Raising a lower bound for paired electrons, a few operators at a time: 10 electrons in 8 orbitals of the molecule O[As](O)O

The molecule AsH₃O₃ (SMILES O[As](O)O, with its heavy atoms numbered from the left). Bond lengths in Å: As–O3 1.76; O1–H5 0.96. We keep 10 electrons in 8 localized RHF/def2-SVP orbitals, and freeze the other 50. Filled in the mean field: 1 = σ(O1–H5), 2 = σ(As–O3), 3 = sp(O1), 4 = sp(As), 5 = p(O1). Empty: 6 = σ*(As–O3), 7 = p(As), 8 = σ*(O1–H5).

We keep only the states in which every orbital is empty or holds a pair (seniority zero), so that each orbital is a pseudospin. Let b_p remove the pair from orbital p, and n_p = b_p†b_p. Operators on different orbitals commute, b_p b_p = 0 and b_p b_p† = 1 − n_p. Then H = Σ ε_p n_p + Σ_(p<q) [V_pq n_p n_q + K_pq (b_p†b_q + b_q†b_p)], where ε is the energy of a pair, V the repulsion of two pairs and K the exchange integral. It is defined by these rounded values, in millihartree, and any others are zero.
ε1 = −9139, ε2 = −6441, ε3 = −8980, ε4 = −5594, ε5 = −8632, ε6 = −5049, ε7 = −5267, ε8 = −6439
V12 = 796, V13 = 2273, V14 = 903, V15 = 2416, V16 = 991, V17 = 1131, V18 = 2482, V23 = 926, V24 = 1200, V25 = 923, V26 = 1506, V27 = 1252, V28 = 753, V34 = 877, V35 = 2567, V36 = 994, V37 = 1177, V38 = 2031, V45 = 959, V46 = 1369, V47 = 1373, V48 = 850, V56 = 1058, V57 = 1238, V58 = 2129, V67 = 1296, V68 = 925, V78 = 1039
K12 = 1, K13 = 36, K14 = 1, K15 = 55, K16 = 5, K17 = 7, K18 = 176, K23 = 1, K24 = 9, K26 = 72, K27 = 7, K28 = 1, K34 = 2, K35 = 81, K36 = 11, K37 = 12, K38 = 37, K45 = 2, K46 = 63, K47 = 62, K48 = 1, K56 = 8, K57 = 17, K58 = 24, K67 = 19, K68 = 3, K78 = 5

E₀ is the lowest energy of this H for 5 pairs. Leaving out states can only raise the energy, so a lower bound for this H is not one for the whole active space. ⟨H⟩ is linear in the moments, the expectation values of normal-ordered products. As H is real, we can take the state to be real, so that a product and its adjoint have the same moment. Minimizing ⟨H⟩ over all values of the moments that meet a chosen set of necessary conditions is a semidefinite program, and gives a lower bound (the moment or sum-of-squares hierarchy, or bootstrap).

The conditions that we impose are:
- Products of occupations have the moments of some probability distribution over determinants with 5 pairs. Any other moment has the box bounds ±0.5.
- The square O†O has ⟨O†O⟩ ≥ 0 for every real combination O of the operators in a chosen basis, so that their moment matrix ⟨A†B⟩ is positive semidefinite. The basis can hold products of b, b† and n on up to two orbitals. The matrix has a block for each change in the number of pairs: b (with nb), b† (with nb†), b†b (with 1, n and nn), bb and b†b†. A moment enters the program when it first appears in H or in a condition, so a larger basis can bring new unknowns. So we test a candidate on the known part of its matrix, leaving out the operators whose products with it are new moments.

This H is small enough to diagonalize, so we do that first. To make a trial state, we take the main kets of the exact lowest state, and optimize and round their amplitudes. This trial state, which we don't normalize, gives an upper bound. Its kets list the orbitals that hold a pair.
ψ = 500|1 2 3 4 5⟩ − 42|2 3 4 5 8⟩ − 26|1 2 3 5 6⟩ − 25|1 2 3 5 7⟩ − 18|1 3 4 5 6⟩ − 8|1 2 4 5 8⟩ − 6|1 2 3 4 7⟩ − 6|1 2 3 4 8⟩ − 3|1 2 4 5 7⟩ − 2|1 2 4 5 6⟩ + 2|2 3 5 6 8⟩ + 2|3 4 5 6 8⟩ + 2|2 3 5 7 8⟩
Its energy is U ≈ −24970.984, and its correlation energy, counted from its first ket, is 25. The orbitals hold 1.99, 2.00, 2.00, 1.99, 2.00, 0.01, 0.01 and 0.01 electrons, each rounded separately. By the gap we mean U minus the lower bound, and by a gain or loss a rise or fall of the lower bound. We also use E₀ to judge our progress and decide when to stop.

We start with these operators in the basis:
Block b†: b1†, b2†, b3†, b4†, b5†, b6†, b7†, b8†
The bound is then −24992.99.

At each step we look for single operators or small groups that would rule out the current minimizer, and shortlist them, mainly by cheap estimates that use ψ. We try each candidate by solving again, and keep the one that raises the bound most per operator. Those that we show or work through are picked afterwards: the winner, and a sample that favours large gains and violations. Choices are made before rounding, and ties or very near ties are broken arbitrarily. Gains, losses and computed bounds follow from the rounded gaps, so a very small gain or loss shows as zero. Moments, matrix entries, weights and other diagnostics are each rounded from unrounded values, so they can disagree in the last digits, or show as zero when small. Numbers are computed in floating point unless they are called proved. Proved bounds are rounded outwards, and the windows between them come from the printed numbers, as do percentages. By the minimizer we mean the optimal moments, taken near their analytic centre if they aren't unique.

In tables, O combines the new operators, and perhaps some already in the basis, so that its square has a negative average at the minimizer.

Step 1. The gap is 22.01. We try 22 candidates, and show 9.
The off-diagonal moments that lower the minimizer's energy most, relative to ψ, are ⟨b6†b7⟩ = −0.5 (0.00 in ψ; coefficient 38 in ⟨H⟩, counting every term with this moment), ⟨b7†b8⟩ = −0.5 (0.00 in ψ; coefficient 10 in ⟨H⟩) and ⟨b6†b8⟩ = −0.49 (0.00 in ψ; coefficient 6 in ⟨H⟩).
add | O | ⟨O†O⟩ | in ψ | gain
n6, b6†b7 | n6 + b6†b7 | −1.0 | 0.01 | 15.06
b6, b7 | b6 + b7 | −1.0 | 0.01 | 15.03
b6, b7, b8 | b6 + b7 + b8 | −3.0 | 0.02 | 21.11
n6b7† | n6b7† + 0.4 b6† | −0.24 | 0.17 | 12.75
n6b7†, n7b6† | n6b7† + n7b6† | −1.0 | 0.01 | 15.09
n7b6† | n7b6† + 0.4 b7† | −0.24 | 0.16 | 12.98
n6b8† | n6b8† + 0.4 b6† | −0.24 | 0.16 | 2.01
n8b6† | n8b6† + 0.4 b8† | −0.23 | 0.17 | 1.85
n8b7† | n8b7† + 0.4 b8† | −0.24 | 0.17 | 3.31
We keep n7b6†.

The dual solution is a certificate: it writes ⟨H⟩ as the bound plus nonnegative terms, such as weighted squares. A term's slack is its value in ψ, so the slacks add up to the gap and show where the bound, or ψ, falls short. In a tight certificate, an operator's square can therefore have a large weight only if the operator nearly annihilates ψ. A certificate's split into squares isn't unique, so squares that we quote in different places can come from different splits.

Step 2. The gap is 9.03. We try 25 candidates, and show 9.
Terms with most slack, taking at most one from each block: 7.8(0.5 + ⟨b7†b8⟩) has 3.9; 4.4(0.5 + ⟨b6†b8⟩) has 2.2; the square of n7b6† + 0.78 b4† + 0.44 b2† + 0.34 b1† + … with weight 154 has 2.0.
Off the diagonal, the energy is lowered most by ⟨b7†b8⟩ = −0.5 (0.00 in ψ; coefficient 10 in ⟨H⟩), ⟨b6†b7⟩ = −0.08 (0.00 in ψ; coefficient 38 in ⟨H⟩), ⟨b6†b8⟩ = −0.5 (0.00 in ψ; coefficient 6 in ⟨H⟩) and ⟨b4†b7⟩ = −0.055 (−0.050 in ψ; coefficient 124 in ⟨H⟩).
The minimizer has ⟨b7†b8⟩ = −0.5 (0.00 in ψ; coefficient 10 in ⟨H⟩), ⟨n7⟩ = 0.01, ⟨n8⟩ = 0.01 and ⟨n7n8⟩ = 0.01. For O = b8†b7 + n8,
⟨O†O⟩ = [⟨n7⟩ − ⟨n7n8⟩] + ⟨n8⟩ + 2⟨b7†b8⟩ = 0.00 + 0.01 − 1.00 = −0.99, against 0.01 in ψ.
Adding b8†b7 and n8 would constrain ⟨b7†b8⟩, whose box-bound term has slack 3.9. They gain 3.89.
Other candidates:
add | O | ⟨O†O⟩ | in ψ | gain
b7†b6, n7, b7†b8 | b7†b8 + 0.8 b7†b6 + 0.7 n7 | −1.7 | 0.01 | 7.96
n7, b7†b8 | n7 + b7†b8 | −1.0 | 0.01 | 3.90
b7, b8 | b7 + b8 | −1.0 | 0.01 | 3.85
n6b7† | n6b7† + n7b6† | −0.16 | 0.012 | 2.11
n6b8† | n6b8† + 0.4 b6† | −0.24 | 0.16 | 2.37
n7b8† | n7b8† + 0.4 b7† | −0.24 | 0.16 | 3.47
n7b8†, n8b7† | n7b8† + n8b7† | −1.0 | 0.01 | 3.90
n8b7† | n8b7† + 0.4 b8† | −0.24 | 0.17 | 3.59
We keep n8b7†.

Step 3. The gap is 5.44. We try 24 candidates, and show 8.
Terms with most slack: the square of n7b6† + 0.8 b4† + 0.45 b2† + 0.35 b1† + … with weight 149 has 2.0; 4.0(0.5 + ⟨b6†b8⟩) has 2.0.
Off the diagonal, the energy is lowered most by ⟨b6†b7⟩ = −0.08 (0.00 in ψ; coefficient 38 in ⟨H⟩), ⟨b6†b8⟩ = −0.5 (0.00 in ψ; coefficient 6 in ⟨H⟩), ⟨b7†b8⟩ = −0.07 (0.00 in ψ; coefficient 10 in ⟨H⟩) and ⟨b4†b7⟩ = −0.055 (−0.050 in ψ; coefficient 124 in ⟨H⟩).
The minimizer has ⟨b6†b8⟩ = −0.5 (0.00 in ψ; coefficient 6 in ⟨H⟩), ⟨n6⟩ = 0.00, ⟨n8⟩ = 0.01 and ⟨n6n8⟩ = 0.00. For O = b6†b8 + 0.9 n6 + 0.3,
⟨O†O⟩ = [⟨n8⟩ − ⟨n6n8⟩] + 0.81⟨n6⟩ + 0.09 + 2.4⟨b6†b8⟩ + 0.54⟨n6⟩ = 0.01 + 0.00 + 0.09 − 1.20 + 0.00 = −1.10, against 0.10 in ψ.
Adding the constant, n6 and b6†b8 gains 2.08.
Other candidates:
add | O | ⟨O†O⟩ | in ψ | gain
n6, b6†b8 | n6 + b6†b8 | −1.0 | 0.01 | 2.08
b7†b6, b7†b8 | b7†b6 + b7†b8 | −1.0 | 0.01 | 2.08
b8†b6, n8 | b8†b6 + n8 | −1.0 | 0.01 | 2.09
b6, b8 | b6 + b8 | −1.0 | 0.01 | 2.08
n6b8†, n8b6† | n6b8† + n8b6† | −1.0 | 0.01 | 2.10
n8b6† | n8b6† + 0.4 b8† | −0.24 | 0.17 | 2.02
n7b8† | n7b8† + n8b7† | −0.13 | 0.010 | 0.31
We keep n8b6†.

If a square averages to −v at the minimizer, forcing it up to zero should raise the bound by about kv²/2, where k is its stiffness. A new operator often gains more than that, since it allows other squares too. One extra solve gives the stiffness of every square: 1/k = gᵀ(∇²Φ)⁻¹g, where g is the gradient of that average with respect to the independent moments, and Φ = −μ Σ log det is the interior-point solver's barrier, summed over the blocks and scalar inequalities, at the central path's point with μ = gap/200. These estimates can be a poor guide, so we leave them out at steps where box bounds account for much of the gap, and out of a step's table, or its set of worked examples, if that has an estimate far above the gap.

Step 4. The gap is 3.42. We try 25 candidates, and show 7.
(a) The minimizer has ⟨b6†b7⟩ = −0.09 (0.00 in ψ; coefficient 38 in ⟨H⟩), ⟨n6⟩ = 0.00 and ⟨n7⟩ = 0.01. For O = b6 + b7,
⟨O†O⟩ = ⟨n6⟩ + ⟨n7⟩ + 2⟨b6†b7⟩ = 0.000 + 0.010 − 0.180 = −0.170, against 0.012 in ψ.
Adding b6 and b7 would give the enlarged matrix the lowest eigenvalue −0.081, whose eigenvector's square has stiffness 1900, which suggests a gain of 6.2, except that a gain can't exceed the gap. They gain 1.84.
(b) The minimizer has ⟨n6n7⟩ = 0. For O = n6b7† + n7b6†,
⟨O†O⟩ = [⟨n6⟩ − ⟨n6n7⟩] + [⟨n7⟩ − ⟨n6n7⟩] + 2⟨b6†b7⟩ = 0.000 + 0.010 − 0.180 = −0.170, against 0.012 in ψ.
Adding n6b7† would bring in 6 new moments, and give eigenvalue −0.087 and stiffness 1500, so we expect 5.7, except that a gain can't exceed the gap. It gains 1.94.
Gains from other candidates: n6 and b6†b7 → 1.88; b8†b6 and b8†b7 → 1.93; n7b1† → 0.19; n6b8† → 0.08; n7b8† → 0.34.
We keep n6b7†.

Step 5. The gap is 1.480. We try 27 candidates, and show 7.
Terms with most slack: the square of n8b7† + 0.68 b1† + 0.59 b5† + 0.54 b3† + … with weight 43 has 0.82.
Off the diagonal, the energy is lowered most by ⟨b7†b8⟩ = −0.07 (0.00 in ψ; coefficient 10 in ⟨H⟩), ⟨b1†b8⟩ = −0.0850 (−0.0834 in ψ; coefficient 352 in ⟨H⟩), ⟨b4†b7⟩ = −0.053 (−0.050 in ψ; coefficient 124 in ⟨H⟩) and ⟨b6†b8⟩ = −0.06 (0.00 in ψ; coefficient 6 in ⟨H⟩).
The minimizer has ⟨n8b1†b6⟩ = 0.005 (0.000 in ψ; coefficient 0 in ⟨H⟩). For A = n6b1† and B = n8b6†,
⟨A†A⟩ = ⟨n6⟩ − ⟨n1n6⟩ = 0.0015
⟨A†B⟩ = ⟨n8b1†b6⟩ = 0.0050, ⟨B†B⟩ = ⟨n8⟩ − ⟨n6n8⟩ = 0.0058
So O = A − 0.7B has ⟨O†O⟩ = −0.0027, against 0.0036 in ψ.
Adding n6b1† would bring in 6 new moments, and give eigenvalue −0.0032 and stiffness 13000, so we expect 0.067. It gains 0.079.
Other candidates:
add | lowest eigenvector of the enlarged matrix | eigenvalue −v | eigenvector's square in ψ | k | kv²/2 | gain
b8†b7, n8 | 0.7 b8†b7 + 0.7 n8 | −0.066 | 0.0052 | 470 | 1.0 | 0.364
b6, b7, b8 | 0.7 b8 + 0.6 b7 + 0.5 b6 | −0.087 | 0.0068 | 460 | 1.7 | 0.637
b7, b8 | 0.7 b7 + 0.7 b8 | −0.065 | 0.0052 | 430 | 0.91 | 0.340
n7b1† | 0.7 n7b1† − 0.6 n8b7† + 0.3 b1† − 0.3 n6b7† + … | −0.0039 | 0.0035 | 21000 | 0.16 | 0.161
n6b8† | 0.7 n6b8† + 0.6 n8b6† + 0.3 n7b6† + 0.2 n8b7† + … | −0.067 | 0.011 | 110 | 0.25 | 0.147
n7b8† | 0.7 n7b8† + 0.6 n8b7† + 0.2 n8b6† + 0.2 n7b6† + … | −0.083 | 0.012 | 240 | 0.83 | 0.400
We keep n7b8†.

Step 6. The gap is 1.080. We try 27 candidates, and show 9.
Terms with most slack: the square of n8b6† − 0.74 n7b6† + 0.64 b3† + 0.56 b5† + … with weight 27 has 0.44; 110⟨n1n3n4n5n6⟩ has 0.14.
(a) The minimizer has ⟨n8b1†b6⟩ = 0.0062 (0.000 in ψ; coefficient 0 in ⟨H⟩), ⟨n1⟩ = 0.9929, ⟨n6⟩ = 0.005, ⟨n8⟩ = 0.0071, ⟨n1n6⟩ = 0.0033, ⟨n1n8⟩ = 0, ⟨n6n8⟩ = 0.0015 and ⟨n1n6n8⟩ = 0. For O = n8b6† − 0.7 b1† − 0.6 b6† + 0.6 n1b6†,
⟨O†O⟩ = [⟨n8⟩ − ⟨n6n8⟩] + 0.49[1 − ⟨n1⟩] + 0.36[1 − ⟨n6⟩] + 0.36[⟨n1⟩ − ⟨n1n6⟩] − 1.4⟨n8b1†b6⟩ − 1.2[⟨n8⟩ − ⟨n6n8⟩] + 1.2[⟨n1n8⟩ − ⟨n1n6n8⟩] − 0.72[⟨n1⟩ − ⟨n1n6⟩] = 0.7235 (diagonal) − 0.7279 (cross terms) = −0.0044, against 0.0049 in ψ.
Adding n1b6† would bring in 8 new moments, and give eigenvalue −0.0020 and stiffness 200000, so we expect 0.40. It gains 0.231.
(b) The minimizer has ⟨b6†b8⟩ = −0.074 (0.00 in ψ; coefficient 6 in ⟨H⟩). For O = b6 + b8,
⟨O†O⟩ = ⟨n6⟩ + ⟨n8⟩ + 2⟨b6†b8⟩ = 0.005 + 0.007 − 0.148 = −0.136, against 0.012 in ψ.
Adding b6 and b8 would give eigenvalue −0.068 and stiffness 480, so we expect 1.1, except that a gain can't exceed the gap. They gain 0.237.
(c) For O = n6b8† + n8b6†,
⟨O†O⟩ = [⟨n6⟩ − ⟨n6n8⟩] + [⟨n8⟩ − ⟨n6n8⟩] + 2⟨b6†b8⟩ = 0.004 + 0.006 − 0.148 = −0.138, against 0.011 in ψ.
Adding n6b8† would bring in 5 new moments, and give eigenvalue −0.074 and stiffness 430, so we expect 1.2, except that a gain can't exceed the gap. It gains 0.268.
Gains from other candidates: b6†b4, n6 and b6†b7 → 0.250; n6 and b6†b8 → 0.245; b7†b6 and b7†b8 → 0.251; b8†b6 and n8 → 0.252; n6b1† → 0.111; b2†b7† and b6†b7† → 0.156.
We keep n6b8†. The new certificate has n6b8† in the square of n7b8† − 0.68 n6b8† + 0.52 n7b6† − 0.1 n8b6† + …, with weight 33, and its cross terms with n6b8† supply 4.4 of the coefficient 6 of ⟨b6†b8⟩ in ⟨H⟩.

Step 7. The gap is 0.812. We try 25 candidates, and show 7.
Off the diagonal, the energy is lowered most by ⟨b4†b7⟩ = −0.054 (−0.050 in ψ; coefficient 124 in ⟨H⟩), ⟨b2†b6⟩ = −0.0388 (−0.0358 in ψ; coefficient 144 in ⟨H⟩), ⟨b4†b6⟩ = −0.0549 (−0.0516 in ψ; coefficient 126 in ⟨H⟩) and ⟨b6†b7⟩ = −0.002 (0.003 in ψ; coefficient 38 in ⟨H⟩).
The minimizer has ⟨n7⟩ = 0.0038 (0.0027 in ψ) and ⟨n2n7⟩ = 0.0022 (0.0027 in ψ). For A = b2†, B = n7b2† and C = b6†,
⟨A†A⟩ = 1 − ⟨n2⟩ = 0.0015
⟨A†B⟩ = ⟨n7⟩ − ⟨n2n7⟩ = 0.0015, ⟨B†B⟩ = ⟨n7⟩ − ⟨n2n7⟩ = 0.0015
⟨A†C⟩ = ⟨b2†b6⟩ = −0.039, ⟨B†C⟩ = ⟨n7b2†b6⟩ = 0.000, ⟨C†C⟩ = 1 − ⟨n6⟩ = 1.00
So O = A − 0.6B + 0.04C has ⟨O†O⟩ = −0.0013, against 0.00002 in ψ.
Adding n7b2† would bring in 6 new moments, and give eigenvalue −0.00093 and stiffness 1100000, so we expect 0.48. It gains 0.136.
Other candidates:
add | eigenvector | −v | in ψ | k | kv²/2 | gain
b8†b4, b8†b6, b8†b7 | 0.7 b8†b6 + 0.7 b8†b7 + 0.08 b8†b4 | −0.0052 | 0.00079 | 20000 | 0.27 | 0.156
n6b1† | 0.8 b1† − 0.5 n6b1† + 0.07 b8† + … | −0.0023 | 0.00001 | 30000 | 0.079 | 0.110
n6b2†, n8b2† | 0.6 n8b2† − 0.6 b2† − 0.6 n6b2† − 0.04 b6† + … | −0.0015 | 0.00002 | 270000 | 0.30 | 0.089
n6b3† | 0.9 b3† − 0.5 n6b3† + … | −0.00020 | 0.000003 | 4000000 | 0.080 | 0.043
n8b4† | 0.8 b4† − 0.5 n8b4† + 0.05 b6† + 0.05 b7† + … | −0.0032 | 0.00005 | 32000 | 0.16 | 0.130
b2†b7†, b6†b7† | b2†b7† + 0.04 b6†b7† | −0.0015 | 0.00001 | 420000 | 0.47 | 0.136
We keep n7b2†. The new certificate has n7b2† in the square of n7b2† − 0.51 b2† + 0.04 n7b6† + 0.002 b7† + …, with weight 3762, and its cross terms with n7b2† supply 13 of the coefficient 14 of ⟨b2†b7⟩ in ⟨H⟩.

Step 8. The gap is 0.676. We try 23 candidates, and show 11.
(a) The minimizer has ⟨n1n6⟩ = 0.0008 (0.0040 in ψ), ⟨n1⟩ = 0.9931, ⟨n6⟩ = 0.0046, ⟨n8⟩ = 0.01, ⟨b1†b8⟩ = −0.083 and ⟨n6b1†b8⟩ = 0.000. For O = b1† − 0.6 n6b1† + 0.1 b8†,
⟨O†O⟩ = [1 − ⟨n1⟩] + 0.36[⟨n6⟩ − ⟨n1n6⟩] + 0.01[1 − ⟨n8⟩] − 1.2[⟨n6⟩ − ⟨n1n6⟩] + 0.2⟨b1†b8⟩ − 0.12⟨n6b1†b8⟩ = 0.0069 + 0.0014 + 0.0099 − 0.0046 − 0.0166 + 0.0000 = −0.0030, against 0.00027 in ψ.
Adding n6b1† would bring in 7 new moments, and give eigenvalue −0.0024 and stiffness 23000, so we expect 0.066. It gains 0.068.
(b) The minimizer has ⟨n4n8⟩ = 0.002 (0.007 in ψ). For A = b4†, B = n8b4†, C = b6† and D = b7†,
⟨A†A⟩ = 1 − ⟨n4⟩ = 0.0060
⟨A†B⟩ = ⟨n8⟩ − ⟨n4n8⟩ = 0.0052, ⟨B†B⟩ = ⟨n8⟩ − ⟨n4n8⟩ = 0.0052
⟨A†C⟩ = ⟨b4†b6⟩ = −0.055, ⟨B†C⟩ = ⟨n8b4†b6⟩ = 0, ⟨C†C⟩ = 1 − ⟨n6⟩ = 1.00
⟨A†D⟩ = ⟨b4†b7⟩ = −0.054, ⟨B†D⟩ = ⟨n8b4†b7⟩ = 0.000, ⟨C†D⟩ = ⟨b6†b7⟩ = 0.00, ⟨D†D⟩ = 1 − ⟨n7⟩ = 1.00
So O = A − 0.6B + 0.06C + 0.05D has ⟨O†O⟩ = −0.0043, against 0.00012 in ψ.
Adding n8b4† would bring in 7 new moments, and give eigenvalue −0.0032 and stiffness 31000, so we expect 0.16. It gains 0.077.
Gains from other candidates: b8†b4, b8†b6 and b8†b7 → 0.161; b8†b4 and b8†b7 → 0.069; b4, b6 and b7 → 0.143; n6b1†, n7b1† and n8b1† → 0.106; n7b1† → 0.055; n7b3† → 0.060; n6b4† → 0.000; n7b5† → 0.033; b1†b6† and b6†b8† → 0.068.
We keep n8b4†.

Step 9. The gap is 0.599. We try 26 candidates, and show 11.
Terms with most slack: the square of b4† − 0.96 n8b4† + 0.66 n7b2† + 0.4 b5† + … with weight 207 has 0.27; 245⟨n1n2n4n5n8⟩ has 0.06.
(a) The minimizer has ⟨b6†b7⟩ = −0.0024 (0.003 in ψ; coefficient 38 in ⟨H⟩), ⟨n4⟩ = 0.99, ⟨n6⟩ = 0.006, ⟨n7⟩ = 0.0019, ⟨b4†b6⟩ = −0.054 and ⟨b4†b7⟩ = −0.054. For O = b7 + 0.7 b6 + 0.1 b4,
⟨O†O⟩ = ⟨n7⟩ + 0.49⟨n6⟩ + 0.01⟨n4⟩ + 1.4⟨b6†b7⟩ + 0.2⟨b4†b7⟩ + 0.14⟨b4†b6⟩ = 0.0019 + 0.0029 + 0.0099 − 0.0034 − 0.0108 − 0.0076 = −0.0071, against 0.0011 in ψ.
Adding b4, b6 and b7 would give eigenvalue −0.0046 and stiffness 60000, so we expect 0.63, except that a gain can't exceed the gap. They gain 0.158.
(b) The minimizer has ⟨n3n7⟩ = 0.0015 (0.0026 in ψ). For A = b3†, B = n7b3† and C = b8†,
⟨A†A⟩ = 1 − ⟨n3⟩ = 0.00036
⟨A†B⟩ = ⟨n7⟩ − ⟨n3n7⟩ = 0.00036, ⟨B†B⟩ = ⟨n7⟩ − ⟨n3n7⟩ = 0.00036
⟨A†C⟩ = ⟨b3†b8⟩ = −0.0173, ⟨B†C⟩ = ⟨n7b3†b8⟩ = 0, ⟨C†C⟩ = 1 − ⟨n8⟩ = 0.99
So O = A − 0.7B + 0.02C has ⟨O†O⟩ = −0.00026, against 0.000037 in ψ.
Adding n7b3† would bring in 6 new moments, and give eigenvalue −0.00020 and stiffness 5700000, so we expect 0.11. It gains 0.072.
(c) For A = n4b3† and B = b4†,
⟨A†A⟩ = ⟨n4⟩ − ⟨n3n4⟩ = 0
⟨A†B⟩ = ⟨b3†b4⟩ = 0.00061, ⟨B†B⟩ = 1 − ⟨n4⟩ = 0.0058
So O = A − 0.1B has ⟨O†O⟩ = −0.000064, against 0.00026 in ψ.
Adding n4b3† would bring in 13 new moments, and give eigenvalue −0.000074 and stiffness 1800000, so we expect 0.005. It gains 0.009.
Gains from other candidates: b6†b4, n6 and b6†b7 → 0.183; b7†b4, b7†b6 and n7 → 0.163; b8†b4, b8†b6 and b8†b7 → 0.087; n6b1† → 0.024; n8b2† → 0.025; n8b3† → 0.063; n4b5† → 0.021; b3†b7† and b7†b8† → 0.066.
We keep n7b3†.

Step 10. The gap is 0.527. We try 23 candidates, and show 11.
(a) The minimizer has ⟨b6†b7⟩ = −0.003 (0.003 in ψ; coefficient 38 in ⟨H⟩). For A = b6†b7, B = n6 and C = b6†b4,
⟨A†A⟩ = ⟨n7⟩ − ⟨n6n7⟩ = 0.0012
⟨A†B⟩ = ⟨b6†b7⟩ = −0.0025, ⟨B†B⟩ = ⟨n6⟩ = 0.006
⟨A†C⟩ = ⟨b4†b7⟩ − ⟨n6b4†b7⟩ = −0.053, ⟨B†C⟩ = ⟨b4†b6⟩ = −0.054, ⟨C†C⟩ = ⟨n4⟩ − ⟨n4n6⟩ = 0.99
So O = A + 0.7B + 0.1C has ⟨O†O⟩ = −0.0076, against 0.0010 in ψ.
Adding b6†b4, n6 and b6†b7 would give eigenvalue −0.0052 and stiffness 70000, so we expect 0.95, except that a gain can't exceed the gap. They gain 0.186.
(b) The minimizer has ⟨n2n8⟩ = 0.0059 (0.0074 in ψ). For A = b2†b8† and B = b6†b8†,
⟨A†A⟩ = 1 − ⟨n2⟩ − ⟨n8⟩ + ⟨n2n8⟩ = 0
⟨A†B⟩ = ⟨b2†b6⟩ − ⟨n8b2†b6⟩ = −0.036, ⟨B†B⟩ = 1 − ⟨n6⟩ − ⟨n8⟩ + ⟨n6n8⟩ = 0.99
So O = A + 0.04B has ⟨O†O⟩ = −0.0013, against 0.00002 in ψ.
Adding b2†b8† and b6†b8† would give eigenvalue −0.0013 and stiffness 85000, so we expect 0.072. They gain 0.022.
(c) The minimizer has ⟨n2n6⟩ = 0.0046 (0.0027 in ψ) and ⟨n6n8⟩ = 0.0014 (0.0000 in ψ). For A = n6b2†, B = n8b2† and C = b6†,
⟨A†A⟩ = ⟨n6⟩ − ⟨n2n6⟩ = 0.0014
⟨A†B⟩ = ⟨n6n8⟩ − ⟨n2n6n8⟩ = 0.0014, ⟨B†B⟩ = ⟨n8⟩ − ⟨n2n8⟩ = 0.0014
⟨A†C⟩ = ⟨b2†b6⟩ = −0.037, ⟨B†C⟩ = ⟨n8b2†b6⟩ = 0.000, ⟨C†C⟩ = 1 − ⟨n6⟩ = 0.99
So O = A − 0.6B + 0.04C has ⟨O†O⟩ = −0.0012, against 0.00002 in ψ.
Adding n6b2† and n8b2† would bring in 11 new moments, and give eigenvalue −0.0013 and stiffness 86000, so we expect 0.073. They gain 0.026, and separately they gain 0.003 and 0.023.
Gains from other candidates: b7†b4, b7†b6 and n7 → 0.175; b4, b6 and b7 → 0.172; n6b1† → 0.022; n6b4† → 0.023; n7b4† → 0.013; n4b8† → 0.015; n6b5† → 0.045; n7b5† → 0.040.
We keep b6†b4, n6 and b6†b7. To see why b6†b7 and b6†b4 go together, note that b6†b7|1 2 3 5 7⟩ = b6†b4|1 2 3 4 5⟩. These kets have amplitudes −25 and 500 in ψ, so they cancel in b6†b7 + 0.05 b6†b4. Its square averages to 0.00018 in ψ, against 0.0027 for b6†b7 alone. The new certificate has b6†b4 in the square of b6†b7 + 0.46 n6 + 0.08 b6†b4, with weight 33.

Step 11. The gap is 0.341. We try 29 candidates, and show 11.
Slack in each block or other part of the certificate, leaving out any that rounds to zero: determinants 0.079, b†b 0.016, b† 0.246.
(a) The minimizer has ⟨b7†b8⟩ = −0.005 (0.000 in ψ; coefficient 10 in ⟨H⟩). For A = b6†b7, B = b6†b8 and C = b6†b4,
⟨A†A⟩ = ⟨n7⟩ − ⟨n6n7⟩ = 0.0029
⟨A†B⟩ = ⟨b7†b8⟩ − ⟨n6b7†b8⟩ = −0.0041, ⟨B†B⟩ = ⟨n8⟩ − ⟨n6n8⟩ = 0.006
⟨A†C⟩ = ⟨b4†b7⟩ − ⟨n6b4†b7⟩ = −0.051, ⟨B†C⟩ = ⟨b4†b8⟩ − ⟨n6b4†b8⟩ = −0.001, ⟨C†C⟩ = ⟨n4⟩ − ⟨n4n6⟩ = 0.99
So O = A + 0.5B + 0.05C has ⟨O†O⟩ = −0.0024, against 0.0023 in ψ.
Adding b6†b8 would give eigenvalue −0.0034 and stiffness 12000, so we expect 0.069. It gains 0.032.
(b) The minimizer has ⟨b7†b8⟩ = −0.005 (0.000 in ψ; coefficient 10 in ⟨H⟩). For A = n8, B = b8†b7 and C = b8†b1,
⟨A†A⟩ = ⟨n8⟩ = 0.0072
⟨A†B⟩ = ⟨b7†b8⟩ = −0.0049, ⟨B†B⟩ = ⟨n7⟩ − ⟨n7n8⟩ = 0.003
⟨A†C⟩ = ⟨b1†b8⟩ = −0.083, ⟨B†C⟩ = ⟨b1†b7⟩ − ⟨n8b1†b7⟩ = −0.003, ⟨C†C⟩ = ⟨n1⟩ − ⟨n1n8⟩ = 0.99
So O = A + 0.7B + 0.1C has ⟨O†O⟩ = −0.0053, against 0.0023 in ψ.
Adding b8†b1, b8†b7 and n8 would bring in the new moments ⟨b1†b6†b4b8⟩, ⟨b1†b6†b7b8⟩ and ⟨b4†b8†b6b7⟩, and give eigenvalue −0.0036 and stiffness 33000, so we expect 0.21. They gain 0.043, and separately they gain 0.000, 0.000 and 0.003.
Gains from other candidates: b1, b7 and b8 → 0.032; n6b1† → 0.024; n6b2† and n8b2† → 0.028; n8b2† → 0.025; n6b3† → 0.005; n6b4† → 0.008; n6b5† → 0.048; n7b5† → 0.042; b2†b8† and b6†b8† → 0.024.
We keep n6b5†.

Steps 12 to 15, showing only what we keep:
step | gap | add | O | ⟨O†O⟩ | in ψ | gain
12 | 0.293 | b6†b8 | b6†b7 + 0.5 b6†b8 + 0.05 b6†b4 | −0.0024 | 0.0023 | 0.031
13 | 0.262 | n8b2† | b2† − 0.6 n8b2† + 0.04 b6† | −0.0011 | 0.00002 | 0.029
14 | 0.233 | n4b6† | (no short one found with round coefficients and a sizeable violation) | – | – | 0.020
15 | 0.213 | n7b5† | b5† − 0.8 n7b5† + 0.01 b8† | −0.00015 | 0.000010 | 0.021

With 17 operators added, the bound is −24971.176 and the gap is 0.192. We stop here, because little is left to gain in this way.

Gains from completing one block: b†b → 0.081; b → 0.080; b† → 0.046; bb → 0.025; b†b† → 0.035.
Putting every allowed operator into the basis would leave a gap of 0.111.

The sum-of-squares certificate for the conditions that we chose, rounded to rational numbers and verified in exact arithmetic, proves E₀ ≥ −24971.176. These are some of its main squares:
weight | operator | slack
3989 | n7b3† − 0.53 b3† + 0.04 n7b5† + … | 0.004
3556 | n8b2† − 0.5 b2† + 0.04 n8b6† + … | 0.017
2416 | n7b5† − 0.52 b5† − 0.14 b2† + 0.07 n7b2† + … | 0.021
2090 | b1† + 0.08 b8† + 0.03 b5† + … | 0.034
1145 | b4† + 0.09 n4b6† + 0.05 b7† − 0.04 b6† + … | 0.013
1002 | b2† − 0.18 n7b2† − 0.17 b5† + 0.04 b6† + … | 0.013
Note that b1†|2 3 4 5 8⟩ = b8†|1 2 3 4 5⟩. These kets have amplitudes −42 and 500 in ψ, so they cancel in b1† + 0.084 b8†. Its square averages to 0.000002 in ψ, against 0.0070 for b1† alone.
Note that b4†|1 2 3 5 6⟩ = n4b6†|1 2 3 4 5⟩. These kets have amplitudes −26 and 500 in ψ, so they cancel in b4† + 0.052 n4b6†. Its square averages to 0.0025 in ψ, against 0.0052 for b4† alone.
Note that b2†|1 3 4 5 6⟩ = b6†|1 2 3 4 5⟩. These kets have amplitudes −18 and 500 in ψ, so they cancel in b2† + 0.036 b6†. Its square averages to 0.000005 in ψ, against 0.0013 for b2† alone.

With the trial state, we have proved −24971.176 ≤ E₀ ≤ −24970.983, a window of 0.193, or 0.77% of ψ's correlation energy. Our earlier diagonalization gave E₀ ≈ −24971.095, so the lower bound is off by 0.081 and the upper by 0.112.